Bound states of a network with three attractive vertices and one lead

The wires are AB, AG, BC, BD, BE, CG, CH, DG, EF, EH, FH of length 1. A half-infinite lead starts at B. A continuous ψ has the energy ∫ψ′² + Σαψ(vertex)², with α = −1 at D, G and H; α = 0 at B; α = 2 at A, C, E and F. Count the levels λ = −κ² below the continuum, and bound them.

Bounds on λ and κ are rounded outwards (lower ones down, upper ones up), and for the supersolution κ coth κℓ is rounded down and κ/sinh κℓ up. Percentages and factors come from the printed bounds, and are rounded up.

For given vertex values, named after the vertices, the least energy is approached with ψ linear on the wires and nearly constant on the leads:

4A² + 4B² + 5C² + D² + 5E² + 4F² + 2G² + 2H² − 2AB − 2AG − 2BC − 2BD − 2BE − 2CG − 2CH − 2DG − 2EF − 2EH − 2FH
= 4(A − B/4 − G/4)² + (D − B − G)² + 4(F − E/4 − H/4)² + (19/4)(E − 4B/19 − 5H/19)² + (3/4)(G − 5B/3 − 4C/3)² + (26/57)(B − 76C/13 − 15H/26)² − (155/13)(C + 33H/155)² + (561/310)H².

With one negative square, there is exactly one negative level.

Cutting every wire at its midpoint lowers all levels, and forcing ψ = 0 at a vertex's neighbours raises the lowest. Either way, each attractive vertex is left at the centre of a star, whose κ solves one equation.

vertex | cut star | pinned star
D | κ[2 tanh(κ/2)] = 1, κ ≤ 1.044 | unbound: Σ1/ℓ = 2 ≥ 1
G, H | κ[3 tanh(κ/2)] = 1, κ ≤ 0.84 | unbound: Σ1/ℓ = 3 ≥ 1

So λ₁ ≥ −1.09. No pinned star binds, though the network does.

For given vertex values, the least energy plus κ²∫ψ² is a quadratic form. Its matrix Q has the diagonal α + κ×(leads) + Σκ coth κℓ and the off-diagonals −κ/sinh κℓ. At κ = 0.33, (κ coth κℓ, κ/sinh κℓ) is (1.036, 0.983) for ℓ = 1. Rounded down and applied to (15, 21, 15, 57, 8, 6, 41, 14), Q gives

A: 4.072×15 − 0.983×(21 + 41) = 0.134
B: 4.474×21 − 0.983×(15 + 15 + 57 + 8) = 0.569
C: 5.108×15 − 0.983×(21 + 41 + 14) = 1.912
D: 1.072×57 − 0.983×(21 + 41) = 0.158
E: 5.108×8 − 0.983×(21 + 6 + 14) = 0.561
F: 4.072×6 − 0.983×(8 + 14) = 2.806
G: 2.108×41 − 0.983×(15 + 15 + 57) = 0.907
H: 2.108×14 − 0.983×(15 + 8 + 6) = 1.005

Such a positive vector with no negative row (a supersolution) makes Q positive semidefinite, so λ₁ ≥ −0.1089. In general Q has one negative pivot for each level below −κ². Take the pivots from A to H.

At κ = 0.304 they are 4.06, 4.19, 4.86, 0.819, 4.78, 3.86, 0.123, 0.023, and at 0.303 the negative one is H's −0.0057, so −0.09242 ≤ λ₁ ≤ −0.09180.

Against that upper bound, κ² of the deepest cut star overstates the binding energy by at most a factor of 12, and the supersolution, with κ set just above the numerical ground state's, overstates it by at most 19%.

With R the inverse of the zero-energy form's matrix, changing one α by −1/Rᵥᵥ makes that form singular, and a level passes through zero.

vertex | α | Rᵥᵥ | the count becomes
A | 2 | −26/561 | 0 for α ≥ 613/26 ≈ 23.6
B | 0 | −80/187 | 0 for α ≥ 187/80 ≈ 2.34
C | 2 | −1/17 | 0 for α ≥ 19
D | −1 | −3.742 | 0 for α ≥ about −0.733
E | 2 | 106/561 | 2 for α < −349/106 ≈ −3.29
F | 2 | 57/187 | 2 for α < −73/57 ≈ −1.28
G | −1 | −1.790 | 0 for α ≥ about −0.441
H | −1 | 310/561 | 2 for α < −871/310 ≈ −2.81